Building Bazley's bound for ¹A₁, ³B₂ and ³A₁ in BeHe₂⁶⁺ (isosceles triangle with apex angle 90°, R = 0.6 bohr)

Two electrons move in the continuum around fixed nuclei: He(1) and He(2) are each a distance R from Be, at an angle of 90°, where R = 0.6. In atomic units Ĥ = h₁ + h₂ + 1/r₁₂, with h = −∇²/2 − 2/r_He(1) − 4/r_Be − 2/r_He(2). Energies omit the nuclear repulsion, 2·8/0.6 + 4/0.8485 ≈ 31.381. The point group is C2v, with He(1) at (0, 0.42, −0.21), Be at (0, 0, 0.21) and He(2) at (0, −0.42, −0.21). In each of the sectors ¹A₁ (totally symmetric), ³B₂ (transforming like y) and ³A₁, the levels are E₀ ≤ E₁ ≤ …, with each multiplet counted once. Which configurations carry the lower bound on E₀?

Bounds are rounded outwards (lower ones down, upper ones up). Gaps and percentages come from the printed numbers.

The states of h below −2.5 are counted by the eigenvalues above 1 of its Birman–Schwinger kernel. Expanding that in 1518 Sturmians, with a bound on the rest, shows that eigenvalue number 15 is at most 0.916, so there are only 14: 7×a₁ + 3×b₂ + 3×b₁ + a₂. Gaussian orbitals |i⟩ approximate those, and 5×a₁ + 3×b₂ + a₂ + 2×b₁ more, marked °, allow for correlation. Bounds on their residuals prove h ≥ Σ eᵢ|i⟩⟨i| − 2.5(1 − P), where P projects on all 25. These are the main ones used below, with their radius about the centre of charge, their mean inverse distance from each kind of centre (which shows where they sit) and their e:

orbital | √⟨r²⟩ | ⟨1/r_He(1)⟩ | ⟨1/r_Be⟩ | e
1a₁ | 0.432 | 1.84 | 3.95 | −14.886
1b₂ | 0.751 | 1.97 | 1.56 | −7.894
2a₁ | 0.739 | 1.76 | 1.96 | −7.799
3a₁ | 1.2 | 0.96 | 1.34 | −5.311
2b₂ | 1.3 | 0.97 | 0.96 | −3.759
5a₁ | 1.6 | 0.81 | 0.85 | −3.414
3b₂ | 1.8 | 0.81 | 0.75 | −3.398
6a₁ | 1.7 | 0.76 | 0.83 | −3.365
7a₁ | 2.4 | 0.54 | 0.68 | −2.687
9a₁° | 1.4 | 1.18 | 1.47 | −1.277
5b₂° | 1.4 | 2.17 | 1.21 | −1.087
11a₁° | 1.3 | 1.30 | 2.58 | −0.165
6b₂° | 0.70 | 2.15 | 2.10 | 2.470
12a₁° | 0.65 | 1.97 | 4.05 | 3.250

Without repulsion a configuration has its bare energy, the sum of its e. A state with an electron outside P is only known to lie above −14.886 − 2.5 = −17.386, a ceiling on every bound from these orbitals. Bazley's projection restores part of the repulsion: by Cauchy–Schwarz, 1/r₁₂ is at least the operator that is (Q r₁₂ Q)⁻¹ on a set Q of configurations and 0 elsewhere, so that replacement lowers every level. A bound is set either by an eigenvalue of the matrix inside Q or by something left outside. Q starts from the lowest configuration. Each later step adds the lowest one outside if that holds the bound down, and otherwise the one that gains most at that step. The first few give a certificate: with their bare energies D on a diagonal and a rounded matrix M ≥ Q r₁₂ Q, completing squares in D + M⁻¹ − x leaves as many negative ones as there are eigenvalues below x. That is done with the exact M⁻¹ and shown rounded, without terms under 0.0005, and rounding M and x can leave it a little below the table's row for the same configurations. The conclusions use each table's last row, and not these short certificates.

¹A₁ has 12·13/2 (a₁⊗a₁) + 6·7/2 (b₂⊗b₂) + 5·6/2 (b₁⊗b₁) + 2·3/2 (a₂⊗a₂) = 117 configurations. From above, 256 correlated Gaussians give −27.3693, which leaves 2.4027 to recover from bare (1a₁)².

added to Q | its bare energy | bound set by | E₀ ≥ | recovered
(1a₁)² | −14.886 − 14.886 = −29.772 | Q's matrix | −27.886 | 78.5%
1a₁ 3a₁ | −14.886 − 5.311 = −20.197 | Q's matrix | −27.831 | 80.8%
1a₁ 11a₁° | −14.886 − 0.165 = −15.051 | Q's matrix | −27.793 | 82.4%
1a₁ 7a₁ | −14.886 − 2.687 = −17.573 | Q's matrix | −27.749 | 84.2%
1a₁ 2a₁ | −14.886 − 7.799 = −22.685 | Q's matrix | −27.716 | 85.6%
(2a₁)² | −7.799 − 7.799 = −15.598 | Q's matrix | −27.704 | 86.1%
1a₁ 12a₁° | −14.886 + 3.250 = −11.636 | Q's matrix | −27.693 | 86.5%
all 117 |  | Q's matrix | −27.532 | 93.2%

For the first three, with x = −27.797:

rows of M | rows of M⁻¹, to four decimals | diagonal of D + M⁻¹ − x
0.531  −0.137  −0.081 | 1.9882  0.2835  0.2088 | 0.0132
−0.137  1.117  −0.212 | 0.2835  0.9710  0.2161 | 8.5710
−0.081  −0.212  1.059 | 0.2088  0.2161  1.0035 | 13.7495

The quadratic form is about 13.750(v₃ + 0.015v₁ + 0.016v₂)² + 8.568(v₂ + 0.033v₁)² + 0.0009v₁². Outside Q nothing is below 1a₁ 2a₁ at −22.685, so E₀ ≥ −27.797, against the table's −27.793.

³B₂ has 12·6 (a₁⊗b₂) + 5·2 (b₁⊗a₂) = 82 configurations. From above, 256 correlated Gaussians give −21.4899, which leaves 1.2901 to recover from bare 1a₁ 1b₂.

added to Q | its bare energy | bound set by | E₀ ≥ | recovered
1a₁ 1b₂ | −14.886 − 7.894 = −22.780 | Q's matrix | −21.645 | 88.0%
1a₁ 3b₂ | −14.886 − 3.398 = −18.284 | Q's matrix | −21.625 | 89.5%
1a₁ 5b₂° | −14.886 − 1.087 = −15.973 | Q's matrix | −21.604 | 91.2%
1b₂ 3a₁ | −7.894 − 5.311 = −13.205 | Q's matrix | −21.587 | 92.5%
1b₂ 11a₁° | −7.894 − 0.165 = −8.059 | Q's matrix | −21.579 | 93.1%
1b₂ 7a₁ | −7.894 − 2.687 = −10.581 | Q's matrix | −21.572 | 93.6%
1a₁ 6b₂° | −14.886 + 2.470 = −12.416 | Q's matrix | −21.566 | 94.1%
all 82 |  | Q's matrix | −21.510 | 98.4%

For the first three, with x = −21.607:

rows of M | rows of M⁻¹, to four decimals | diagonal of D + M⁻¹ − x
0.882  −0.177  −0.106 | 1.1839  0.1571  0.1544 | 0.0109
−0.177  1.735  −0.408 | 0.1571  0.6461  0.2282 | 3.9691
−0.106  −0.408  1.228 | 0.1544  0.2282  0.9035 | 6.5375

The quadratic form is about 6.537(v₃ + 0.024v₁ + 0.035v₂)² + 3.961(v₂ + 0.038v₁)² + 0.0014v₁². Outside Q nothing is below 1a₁ 2b₂ at −18.645, so E₀ ≥ −21.607, against the table's −21.604.

³A₁ has 12·11/2 (a₁⊗a₁) + 6·5/2 (b₂⊗b₂) + 5·4/2 (b₁⊗b₁) + 2·1/2 (a₂⊗a₂) = 92 configurations. From above, 256 correlated Gaussians give −21.3930, which leaves 1.2920 to recover from bare 1a₁ 2a₁.

added to Q | its bare energy | bound set by | E₀ ≥ | recovered
1a₁ 2a₁ | −14.886 − 7.799 = −22.685 | Q's matrix | −21.548 | 88.0%
2a₁ 3a₁ | −7.799 − 5.311 = −13.110 | Q's matrix | −21.534 | 89.1%
1a₁ 5a₁ | −14.886 − 3.414 = −18.300 | Q's matrix | −21.524 | 89.9%
1a₁ 9a₁° | −14.886 − 1.277 = −16.163 | Q's matrix | −21.515 | 90.6%
1a₁ 6a₁ | −14.886 − 3.365 = −18.251 | Q's matrix | −21.506 | 91.3%
1a₁ 12a₁° | −14.886 + 3.250 = −11.636 | Q's matrix | −21.497 | 92.0%
2a₁ 11a₁° | −7.799 − 0.165 = −7.964 | Q's matrix | −21.489 | 92.6%
all 92 |  | Q's matrix | −21.416 | 98.2%

For the first three, with x = −21.526:

rows of M | rows of M⁻¹, to four decimals | diagonal of D + M⁻¹ − x
0.880  −0.129  −0.117 | 1.1635  0.1067  0.0867 | 0.0045
−0.129  1.386  0.025 | 0.1067  0.7315  −0.0038 | 9.1475
−0.117  0.025  1.540 | 0.0867  −0.0038  0.6560 | 3.8820

The quadratic form is about 9.148(v₂ + 0.012v₁)² + 3.882(v₃ + 0.022v₁)² + 0.0013v₁². Outside Q nothing is below 1a₁ 3a₁ at −20.197, so E₀ ≥ −21.526, against the table's −21.524.

Taking out of the full Q every configuration with an orbital of one symmetry lowers the bounds by:

orbitals | ¹A₁ | ³B₂ | ³A₁
a₁ | 2.240 (to bare (1a₁)²) | 1.270 (to bare 1a₁ 1b₂) | 1.269 (to bare 1a₁ 2a₁)
b₂ | 0.048 | 1.270 (to bare 1a₁ 1b₂) | 0.013
b₁ | 0.031 | 0.007 | 0.006
a₂ | 0.002 | 0.007 | under 0.001

The full bounds took 11 s. In the vector that attains each (uncertified), the slack comes from the projected repulsion and from replacing h by e. Those two parts reach from the unrounded bound up to that vector's own true energy, and so need not add up to the gap to the Gaussians' upper bound. That gap is also given relative to the ionization energy (the ion's ground energy, from a separate trial function, less this level's upper bound: −14.885 + 27.369 = 12.484 for ¹A₁, −14.885 + 21.489 = 6.604 for ³B₂, −14.885 + 21.393 = 6.508 for ³A₁).

sector | leading weights | true − projected repulsion | ⟨h₁ + h₂⟩ − bare | gap
¹A₁ | (1a₁)² 0.993, 1a₁ 2a₁ 0.0027, 1a₁ 3a₁ 0.0021 | 2.3356 − 2.1666 = 0.1690 | 0.0073 | 0.1627 (1.3%)
³B₂ | 1a₁ 1b₂ 0.996, 1a₁ 3b₂ 0.0021, 1a₁ 5b₂° 0.00064 | 1.2607 − 1.2440 = 0.0167 | 0.0059 | 0.0201 (0.30%)
³A₁ | 1a₁ 2a₁ 0.995, 1a₁ 5a₁ 0.00098, 1a₁ 4a₁ 0.00097 | 1.2607 − 1.2418 = 0.0189 | 0.0067 | 0.0230 (0.35%)